Lower bounds from spin-reflection positivity for decapentaene in the Pariser–Parr–Pople model

The molecule is C₁₀H₁₂, with the SMILES C=CC=CC=CC=CC=C. Its 10 carbons, numbered in that order, have one π orbital each, and the nine bonds are 1–2–…–10. The Hamiltonian is H = −Σ tᵢⱼhᵢⱼ + U Σ nᵢ↑nᵢ↓ + Σ Vᵢⱼ(nᵢ − 1)(nⱼ − 1), where hᵢⱼ = Σσ (c†ᵢσ cⱼσ + h.c.) hops along a bond. The hopping tᵢⱼ is 2.2 eV on 2–3, 4–5, 6–7 and 8–9, and 2.6 eV on the other bonds, with U = 11.26 eV. The geometry is idealized as flat, with bonds of 1.4 Å and 120° angles; 1–2–3–4, 2–3–4–5, 3–4–5–6, 4–5–6–7, 5–6–7–8, 6–7–8–9 and 7–8–9–10 are trans. The last sum has each pair of atoms once. At r Å apart, Vᵢⱼ is Ohno's form U/√(1 + (Ur/14.4)²) rounded to 0.01 eV, which at the shortest distances gives 7.59 eV at 1.40 Å, 5.25 eV at 2.425 Å and 3.67 eV at 3.704 Å.

E(M) is the lowest energy of this finite lattice model with 10 π electrons and Sᶻ = M, that is, with total spin at least M. We certify these energies and the spin gap.

Bounds are rounded outwards (lower ones down, upper ones up), unless marked ≈. Differences and percentages come from the printed numbers, and errors marked < are rounded up.

Atoms 1, 3, 5, 7 and 9 form one sublattice, against five in the other, and we start from half the difference, M = 0. Exchange particles and holes for the down spins, with a sign on one sublattice. A state becomes a 252×252 matrix W, indexed by the occupations a of five up electrons and b of five down holes. H acts as L(W) = TW + WT + D∘W, where T is the spinless hopping, ∘ multiplies entries, and D(a, b) = ½Σᵢⱼ Vᵢⱼ(aᵢ − bᵢ)(aⱼ − bⱼ) with Vᵢᵢ = 11.26 eV. Moving one electron from atom 1 to 2 costs D = 11.26 − 7.59 = 3.67 eV. The matrix V has no eigenvalue below 2.43 eV, so the cross term −a·Vb is minus a Gram matrix.

Replacing a Hermitian W by |W| can't raise that term and changes no other, so some lowest state has W₀ ⪰ 0 (Lieb). If W ≻ 0 and L(W) ⪰ eW, then E(0) tr(W₀W) = tr(W₀L(W)) ≥ e tr(W₀W). This matrix form of Barta's bound needs only 252×252 factorizations for 63,504 amplitudes. The Hückel levels are ±4.610, ±4.056, ±3.188, ±2.094 and ±0.952 eV. W = 1 has L(W) = 2T, so the lowest five give e ≈ 2×(−14.900) = −29.800 eV. The best determinant found gives −19.60758 eV and a converged Lanczos vector −21.21678 eV. Errors below are measured from the latter, as shares of the correlation energy between the two, 1.60920 eV.

The matrix exp(−βT) is a projected spin-density-wave state, and multiplying its entries by exp(−gD), a Jastrow factor, keeps it positive (β and g are in 1/eV). With tr W² = 1 and δ = 10⁻⁷ added to the diagonal, the largest e and the Rayleigh quotient bracket E(0) (a dash is below −100):

β | g = 0 | g = 0.02 | g = 0.05 | g = 0.07 | g = 0.1
0.3 | [−24.9, −18.9] | [−22.8, −18.6] | [−22.8, −18.0] | [−23.1, −17.5] | [−23.5, −16.6]
0.5 | [–, −20.1] | [−64, −20.36] | [−24.2, −20.44] | [−21.92, −20.33] | [−22.3, −19.9]
0.7 | [–, −19.9] | [–, −20.44] | [−40, −20.85] | [−23.7, −20.94] | [−22.07, −20.82]
1.5 | [–, −19.4] | [–, −20.0] | [−70, −20.70] | [−51, −20.95] | [−38, −21.08]
3 | [–, −19.2] | [–, −19.9] | [−92, −20.62] | [−68, −20.89] | [−48, −21.04]
10 | [–, −19.2] | [–, −19.9] | [−94, −20.61] | [−69, −20.88] | [−50, −21.04]

The best lower bound here, at β = 0.5 and g = 0.07, errs by 44%, and the best upper bound, at β = 1.5 and g = 0.1, by 8.5%. The latter state's own lower bound is worse than that of W = 1. Lanczos vectors grown from W = 1 needn't be positive, so δ is tuned for their lower bounds.

steps | least eigenvalue of W | δ | E(0) ≥ | error | E(0) ≤ | error
4 | −0.05 | 0.1 | −24.45 | 201% | −17.171 | 251%
8 | −0.01 | 0.1 | −22.36 | 71% | −20.947 | 17%
12 | −0.003 | 0.03 | −23.21 | 124% | −21.205 | 0.73%
16 | −3×10⁻⁴ | 0.003 | −22.24 | 64% | −21.21638 | 0.025%
24 | −5×10⁻⁶ | 10⁻⁴ | −21.255 | 2.4% | −21.21678 | <0.0007%

After 69 Lanczos steps, W's eigenvalues begin 0.919, 0.213, 0.186, 0.158 and 0.136, and four of the 252 are below 10⁻⁷. With δ = 10⁻⁷ it proves −21.21680 ≤ E(0) ≤ −21.21678 eV, in 0.4 s. Other sectors go the same way.

M | size of W | free electrons | E(M) ≥ | E(M) ≤ | E(M) − E(M − 1)
0 | 252 | −29.800 | −21.2168 | −21.2167 | –
1 | 210 | −27.896 | −19.4681 | −19.4680 | [1.7486, 1.7488]
2 | 120 | −23.708 | −16.2508 | −16.2507 | [3.2172, 3.2174]
3 | 45 | −17.332 | −11.6005 | −11.6004 | [4.6502, 4.6504]
4 | 10 | −9.220 | −6.0166 | −6.0165 | [5.5838, 5.5840]
5 | 1 | 0.000 | 0.0000 | 0.0000 | [6.0165, 6.0166]

So the ground state is a singlet, and the lowest state of higher spin is 1.7486 to 1.7488 eV above it, against 1.904 eV for free electrons.